Three bosons in a double well, in one dimension

Three bosons (ħ = m = 1) move in the continuum on the whole line, in the potential v(x) = −5/cosh²((x + 1.25)/0.75) − 6/cosh²((x − 1.25)/0.75). They have the Gaussian repulsion w(r) = 2 exp(−4r²). E is the lowest level, and E′ the second level.

Bounds, including those on v, orbital energies and Onsager's cost, are rounded outwards (lower ones down, upper ones up). Gaps come from the printed numbers.

Cutting the line at ±5 with Neumann conditions can only lower E, and v ≥ −0.002 outside. With one, two or three particles out there, their repulsion dropped and the rest bounded as below, the energy is at least −7.526 − 0.002 = −7.528, −4.144 − 2 × 0.002 = −4.148 or −3 × 0.002 = −0.006. So a lower bound for |x| < 5 holds on the whole line, up to −7.528.

Inside the cuts, orbitals 1 to 7 have energies of at least −4.144, −3.351, −1.397, −0.655, 0.010, 0.153, 0.539. Dropping w gives E ≥ −3 × 4.144 = −12.432.

Onsager: w is positive definite, so the three particles with countercharges 0.5 and 1.1 at −1.25 and 1.25 have energy ≥ 0, self-terms included. In place of their repulsion, v gains 0.5w(|x + 1.25|) + 1.1w(|x − 1.25|), at a cost of ½(3 + 0.5² + 1.1²)w(0) + 0.55w(2.5) ≤ 4.461. The new levels inside the cuts give E ≥ −3 × 2.847 − 4.461 = −13.002, worse than dropping w.

A preliminary trial state gives E ≤ −10.66. Bazley's inequality w ≥ P[P(w + c)⁻¹P]⁻¹P − c holds for any projection P and shift c > 0. If P keeps the orbital products with energy under the cutoff −10.66 + 3c, all others stay at or above −10.66, and a finite matrix gives the bound. Projected singly, the pairs in the orbitals (1,1,1), even or odd under exchange, would trade means for harmonic means:
pair | number | ⟨w⟩ | 1/⟨1/(w + 0.3)⟩ − 0.3
(1,1) even | 3 | 1.041 | 0.549
First order is about −12.432 + 3 × 1.041 ≈ −9.309. The cutoff −9.76 keeps four states and gives −11.110. The best trial state's main configurations in the first eight orbitals have these uncertified weights.
orbitals | energy | in that matrix's lowest state | in the best trial state (hard-wall orbitals)
(1,1,2) | −2 × 4.144 − 3.351 = −11.639 | 0.8667 | 0.9377
(1,1,1) | −3 × 4.144 = −12.432 | 0.1328 | 0.0445
(1,2,2) | −4.144 − 2 × 3.351 = −10.846 | 0.0005 | 0.0038
(1,2,5) | −4.144 − 3.351 + 0.010 = −7.485 | left out | 0.0033
(2,3,3) | −3.351 − 2 × 1.397 = −6.145 | left out | 0.0019
(1,2,7) | −4.144 − 3.351 + 0.539 = −6.956 | left out | 0.0018
(1,2,4) | −4.144 − 3.351 − 0.655 = −8.150 | left out | 0.0012
all others | – | under 0.0005 | 0.0058

Rayleigh–Ritz with walls at ±5 gives upper bounds, and gaps are relative to w's effect, 1.75.
c | cutoff | Neumann states | lower | upper | gap | time
0.3 | −9.76 | 4 | −11.11 | −10.60 | 29% | 30 ms
1 | −7.66 | 12 | −10.88 | −10.61 | 15% | 40 ms
2 | −4.66 | 39 | −10.745 | −10.656 | 5.1% | 50 ms
3 | −1.66 | 98 | −10.710 | −10.667 | 2.5% | 40 ms
5 | 4.34 | 326 | −10.687 | −10.675 | 0.69% | 90 ms
10 | 19.34 | 1204 | −10.67878 | −10.67801 | 0.044% | 0.76 s
So −10.67878 ≤ E ≤ −10.67801. Removing particles in turn leaves two particles in [−7.52545, −7.52541], costing 3.15256 to 3.15337, then one particle in [−4.14308, −4.14307], costing 3.38233 to 3.38238.

The same method encloses the other states.
state | bound without w (inside the cuts) | main orbitals and weight | lower | upper | minus E
second level | −11.639 | (1,2,2), 97% | −9.89917 | −9.89843 | [0.77884, 0.78035]
third level | −10.846 | (1,1,1), 86% | −9.5932 | −9.5916 | [1.08481, 1.08718]

Other repulsions give:
w | E | E′ − E
0.2 exp(−4r²) | [−12.12121, −12.12102] | [0.59376, 0.59403]
0.5 exp(−4r²) | [−11.68207, −11.68111] | [0.32593, 0.32732]
exp(−4r²) | [−11.1802, −11.1787] | [0.2975, 0.3020]
3 exp(−4r²) | [−10.2501, −10.2447] | [0.7477, 0.7701]